Delsarte–Yudin bounds for 81 particles on the sphere S³ with the logarithmic repulsion −ln r

N = 81 classical particles lie on the unit sphere in ℝ⁴, and r is the chord between two. The energy E sums −ln r over all 3240 pairs, and E₀ is its minimum.

Bounds are rounded outwards (lower ones down, upper ones up). Gaps come from the printed bounds, and shares of the gap are rounded so that they add up.

With t = x·y = 1 − r²/2, a pair has f(t) = −½ ln(2 − 2t). The zonal polynomials of S³ are P₁ = t, P₂ = (4t² − 1)/3, P₃ = 2t³ − t, P₄ = (16t⁴ − 12t² + 1)/5, P₅ = (16t⁵ − 16t³ + 3t)/3, P₆ = (64t⁶ − 80t⁴ + 24t² − 1)/7, … By the addition theorem, each structure factor S_k = 1 + (2/81) Σ_pairs P_k(t) is a sum of squares. For h = Σ c_k P_k,
E = 3280.5 c₀ − 40.5 h(1) + Σ_pairs (f − h) + 40.5 Σ_(k≥1) c_k S_k,
so E₀ ≥ 3280.5 c₀ − 40.5 h(1) if h ≤ f and c₁, c₂, … ≥ 0.

Where should h touch f? The uniform moments are ⟨t^j⟩ = 0, 1/4, 0, 1/8, 0, 5/64, 0, 7/128, 0, … If S₁ to S_m vanished, a particle's 80 partners would have Σ t^j = 81⟨t^j⟩ − 1 = −1, 77/4, −1, 73/8, −1, 341/64, −1, 439/128, −1, … up to j = m. Rule m, the Gauss or Radau quadrature for these sums, puts w partners at each root t of a polynomial. As f's derivatives are nonnegative, its Hermite interpolant there is an h ≤ f. Each has c_k ≥ 0, and proves E₀ ≥ 40.5 Σ w f. The last column is the rule's own 1 + Σ w P_(m+1)(t), which no real configuration can make negative. All entries are calculated from the unrounded t and w.
m | polynomial | t (w) | f(t) | lower bound | S_(m+1)
1 | 80t + 1 | −0.013 (80) | −0.3528 | −1144 | −26
2 | (t + 1)(316t − 73) | −1 (15.83), 0.231 (64.17) | −0.6931, −0.2152 | −1004 | −28
3 | 304t² + 12t − 73 | −0.510 (39.41), 0.471 (40.59) | −0.5527, −0.02848 | −929.0 | −14
4 | (t + 1)(438t² − 122t − 73) | −1 (5.57), −0.292 (43.93), 0.571 (30.5) | −0.6931, −0.4747, 0.07613 | −907.0 | −15
5 | 134t³ + 12t² − 63t − 2 | −0.717 (19.33), −0.032 (39.27), 0.659 (21.4) | −0.6167, −0.3621, 0.1909 | −893.41 | −8.8
6 | (t + 1)(976t³ − 246t² − 366t + 41) | −1 (2.53), −0.557 (25.5), 0.108 (34.88), 0.701 (17.09) | −0.6931, −0.5679, −0.2897, 0.2576 | −888.57 | −8.5
7 | 816t⁴ + 160t³ − 552t² − 60t + 41 | −0.820 (10.25), −0.349 (27.29), 0.239 (28.77), 0.734 (13.69) | −0.6461, −0.4963, −0.2101, 0.3164 | −885.89 | −4.6
8 | (t + 1)(3280t⁴ − 352t³ − 1968t² + 132t + 123) | −1 (1.27), −0.711 (14.52), −0.232 (26.74), 0.303 (25.19), 0.748 (12.27) | −0.6931, −0.6152, −0.4511, −0.1659, 0.3425 | −885.104 | −2.6
9 | 416t⁵ + 240t⁴ − 320t³ − 144t² + 42t + 9 | −0.898 (4.59), −0.602 (15.69), −0.160 (24.75), 0.332 (23.19), 0.752 (11.77) | −0.6670, −0.5823, −0.4209, −0.1452, 0.3514 | −884.914 | 2.8
At m = 10, the rule has a root outside (−1, 1). Rule 9 has S₁₁ = 7.9, S₁₂ = −1.5, S₁₃ = −3.5, S₁₄ = 2.1, S₁₅ = 0.52.

For an explicit h of degree 5, round the nodes to −0.7, −0.7, 0, 0, 0.7, 0.7 (doubled where h is tangent). Calculated unrounded and shown to 5 decimals, f's divided differences are
order 0: −0.61189, −0.61189, −0.34657, −0.34657, 0.25541, 0.25541
order 1: 0.29412, 0.37902, 0.5, 0.85998, 1.66667
order 2: 0.12129, 0.17283, 0.51426, 1.15241
order 3: 0.07363, 0.24388, 0.91164
order 4: 0.12161, 0.47698
order 5: 0.25383
h = −0.61189 + 0.29412(t + 0.7) + 0.12129(t + 0.7)² + 0.07363(t + 0.7)²t + 0.12161(t + 0.7)²t² + 0.25383(t + 0.7)²t²(t − 0.7)
= −0.34657 + 0.5t + 0.19689t² + 0.1195t³ + 0.29929t⁴ + 0.25383t⁵
= −0.25994 + 0.63907 P₁ + 0.31602 P₂ + 0.18667 P₃ + 0.09353 P₄ + 0.04759 P₅.
Here f − h = (t + 0.7)²t²(t − 0.7)² f⁽⁶⁾(ξ)/720 ≥ 0, h(1) = 1.02294 and E₀ ≥ −894.2.

Rule 9 violates S₁₂ ≥ 0. Linear programs go further, with h ≤ f proved in interval arithmetic.
degree | k > 9 held at S_k ≈ 0 | nearest shells t (w) with w ≥ 0.01, uncertified | lower bound | next S_k ≤ −0.002 (k ≤ 28) | seconds
12 | 12 | −0.154 (24.39), 0.333 (23.04), 0.753 (11.75) | −884.907 | S₁₃ = −4.7 | 0.06
13 | 12, 13 | −0.076 (17.89), 0.345 (21.76), 0.754 (11.62) | −884.876 | S₁₄ = −2.8 | 0.06
14 | 12, 13, 14 | 0.022 (12.57), 0.358 (20.11), 0.754 (11.51) | −884.854 | S₁₅ = −2.8 | 0.05
15 | 12, 13, 14, 15 | 0.125 (11.25), 0.376 (17.36), 0.755 (11.4) | −884.836 | S₁₆ = −0.99 | 0.04
28 | 12, 13, 14, 15, 16, 19, 20, 23, 24, 25 | 0.16 (11.39), 0.384 (16.05), 0.756 (11.36) | −884.832 | – | 0.08

The best of 1000 numerical descents has, numerically, 81 inequivalent sites, with t from −0.999 to 0.800. Its verified energy gives −884.832 ≤ E₀ ≤ −884.604. Random positions average −810.00, so the correlation energy (the amount that the upper bound saves) is 74.60. Relative to the correlation energy, the gap is 348% at degree 1, 160% at 2, 60% at 3, 30% at 4, 12% at 5, 5.3% at 6, 1.7% at 7, 0.67% at 8, 0.42% at 9, 0.41% at 12, 0.36% at 13, 0.34% at 14, 0.31% at 15 and 0.31% at 28.

Of the remaining gap of 0.228, Σ (f − h) supplies 49.9% (all shares are uncertified, and from unrounded values). Here the trial's pairs are assigned to the relaxed optimum's nearest shell in t, for the first 7 of 10:
r | partners, relaxed | partners, trial | share of gap
0.699 | 11.4 | 11.73 | 42.8%
1.110 | 16.1 | 16.05 | 6.7%
1.296 | 11.4 | 12.35 | 0.3%
1.542 | 18.3 | 10.57 | 0.1%
1.625 | 3.21 | 12.57 | under 0.1%
1.734 | 7.33 | 3.88 | under 0.1%
1.847 | 8.70 | 7.43 | under 0.1%
The S_k supply 50.1%, with 8.7% from those that the next table leaves out. Forbidding P_k at degree 28 adds the last column to the relative gap. A 0 means zero within the solvers' tolerance.
k | c_k | relaxed S_k | trial S_k | share of gap | loss
1 | 0.651 | 0 | 0 | 0% | 1300%
2 | 0.342 | 0 | 6.6×10⁻⁵ | 0.4% | 290%
7 | 0.0238 | 0 | 0.0015 | 0.6% | 4.4%
8 | 0.00946 | 0 | 0.052 | 8.7% | 1.0%
9 | 0.00236 | 0 | 0.35 | 14.9% | 0.16%
10 | 0 | 4.6 | 5.3 | 0% | 0
11 | 0 | 3.6 | 1.2 | 0% | 0
12 | 0.000612 | 0 | 0.65 | 7.1% | 0.036%
13 | 0.000927 | 0 | 0.58 | 9.7% | 0.084%

No slack term can exceed the gap, so a ground state has every r ≥ 0.28 (by interval bounds on the last f − h; the trial's least is 0.633) and S₁ ≤ 0.228/(40.5c₁) ≤ 0.0087, or |Σx| ≤ 0.84.